A spin-4 Bose gas with collision energies 3, 0, 2, 1, 2: bounds for all particle numbers

N bosons of spin f = 4 share one spatial mode, so each has 9 states. With n_F the number of pairs of total spin F = 0, 2, 4, 6, 8,
H = 3 n₀ + 2 n₄ + n₆ + 2 n₈.
Bound the ground-state energy E_N for every N, and the energy per pair e = lim 2E_N/N².

Bounds are rounded outwards (lower ones down, upper ones up). Gaps and percentages come from the printed numbers.

The energy per pair is linear in the fractions x_F of pairs with each F, and any condensate bounds it from above. In one Zeeman state the x_F are squared Clebsch–Gordan coefficients, and the energies are about 2 for |4⟩, 1.533 for |3⟩, 1.745 for |2⟩, 1.355 for |1⟩ and 1.620 for |0⟩. The lowest has x = (0, 50/231, 180/1001, 7/33, 56/143). Among all superpositions of two Zeeman states, the following have the two lowest interior minima. The state √p |3⟩ + √(1 − p) |−1⟩ has (23/15) p² + (313/231) (1 − p)² + (20/11) p(1 − p), which is 463/396 ≤ 1.170 at p = 5/12. The state √p |3⟩ + √(1 − p) |−2⟩ has (23/15) p² + (96/55) (1 − p)² + (241/165) p(1 − p), which is 1867/1584 ≤ 1.179 at p = 67/120. Varying all 9 amplitudes gives e ≤ 1.148, with x ≈ (<10⁻³, 0.211, 0.099, 0.431, 0.259).

For k = 1, …, 8, the rank-k multipole's square, N + 2 Σ R_k(F) n_F with the 6j symbol R_k(F) = 9{4 4 F; 4 4 k}, isn't negative. So G_k = Σ R_k(F) x_F ≥ −1/(N − 1), which tends to 0. Minimizing over the x_F under such conditions bounds e from below. Start from e ≥ 0 at x₂ = 1, and each time impose the violated one that gains most. Bounds come from the unrounded minima.
1. G₁ = (−20 x₀ − 17 x₂ − 10 x₄ + x₆ + 16 x₈)/20 is −0.85 there. Imposing G₁ ≥ 0 gives e ≥ 0.944, at x₂ = 1/18 and x₆ = 17/18. In its place, G₆ (which was −0.51) would give 0.709, G₃ (which was −0.22) would give 0.627 and G₄ (which was −0.15) would give 0.293.
2. G₃ = (−770 x₀ − 167 x₂ + 365 x₄ − 119 x₆ + 196 x₈)/770 is −0.158 there. Imposing G₃ ≥ 0 gives e ≥ 1.018, at x₂ = 14/33, x₆ = 2/15 and x₈ = 73/165. In its place, G₂ (which was −0.45) would give 0.983.
3. G₆ = (2860 x₀ − 1469 x₂ + 1030 x₄ + 601 x₆ + 16 x₈)/2860 is −0.187 there. Imposing G₆ ≥ 0 gives e ≥ 1.134, at x₂ ≈ 0.231, x₄ ≈ 0.089, x₆ ≈ 0.404 and x₈ ≈ 0.276.
All 8 now hold. As Σ x_F = 1,
3 x₀ + 2 x₄ + x₆ + 2 x₈ = 262/231 + (559/1155) G₁ + (28/15) G₃ + (13/21) G₆ + (277/77) x₀,
so for every N, (262/231) N(N − 1) − (98/33) N ≤ 2E_N ≤ 1.148 N(N − 1).

Unrounded, the best condensate has G₁ ≈ 0, G₂ ≈ 0.017, G₃ ≈ 0.00055, G₄ ≈ 0.13, G₅ ≈ 0.25, G₆ ≈ 0.019, G₇ ≈ 0.12, G₈ ≈ 0.12. With its energy rounded up to 1.148, the excess of 0.014 over 1.134 comes from the certificate's terms (multiplier times value in the unrounded state), led by (13/21)·0.0190 for G₆ (84%) and (28/15)·0.000551 for G₃ (7%). The other 9% is rounding and smaller terms.

Any q of the bosons have at least the q-particle ground energy, so that energy per pair also bounds e. It can be taken for the plain H, or after subtracting the best multiples of the G_k.
q | levels | e ≥, plain | e ≥, with G_k | gap | time
2 | 5 | 0.000 | 1.134 | 3.9% | <1 ms
3 | 13 | 0.674 | 1.134 | 3.9% | 70 ms
4 | 33 | 0.674 | 1.134 | 3.9% | 0.1 s
6 | 151 | 0.898 | 1.134 | 3.9% | 0.2 s
8 | 526 | 0.963 | 1.134 | 3.9% | 0.6 s
Gaps are shares of 68/45 − 1.148, the gain over the mean pair energy. So 1.134 ≤ e ≤ 1.148. With the energy capped at that upper bound, the linear program proves that the optimal condensate has x₀ ≤ 0.004 and a spin per boson, √(20 G₁), of at most 0.76.

At finite N, the bounds on E_N are:
N | ≥ (same certificate) | ≥ (linear program at this N) | ≤ (diagonalization) | ≤ (condensate)
6 | 8.1 | 10.8 | 13.5 | 17.3
8 | 19.8 | 22.3 | 27.0 | 32.2
9 | 27.4 | 29.7 | 35.6 | 41.4
12 | 57.0 | 57.9 | 68.4 | 75.8
16 | 112.3 | 112.3 | 127.8 | 137.8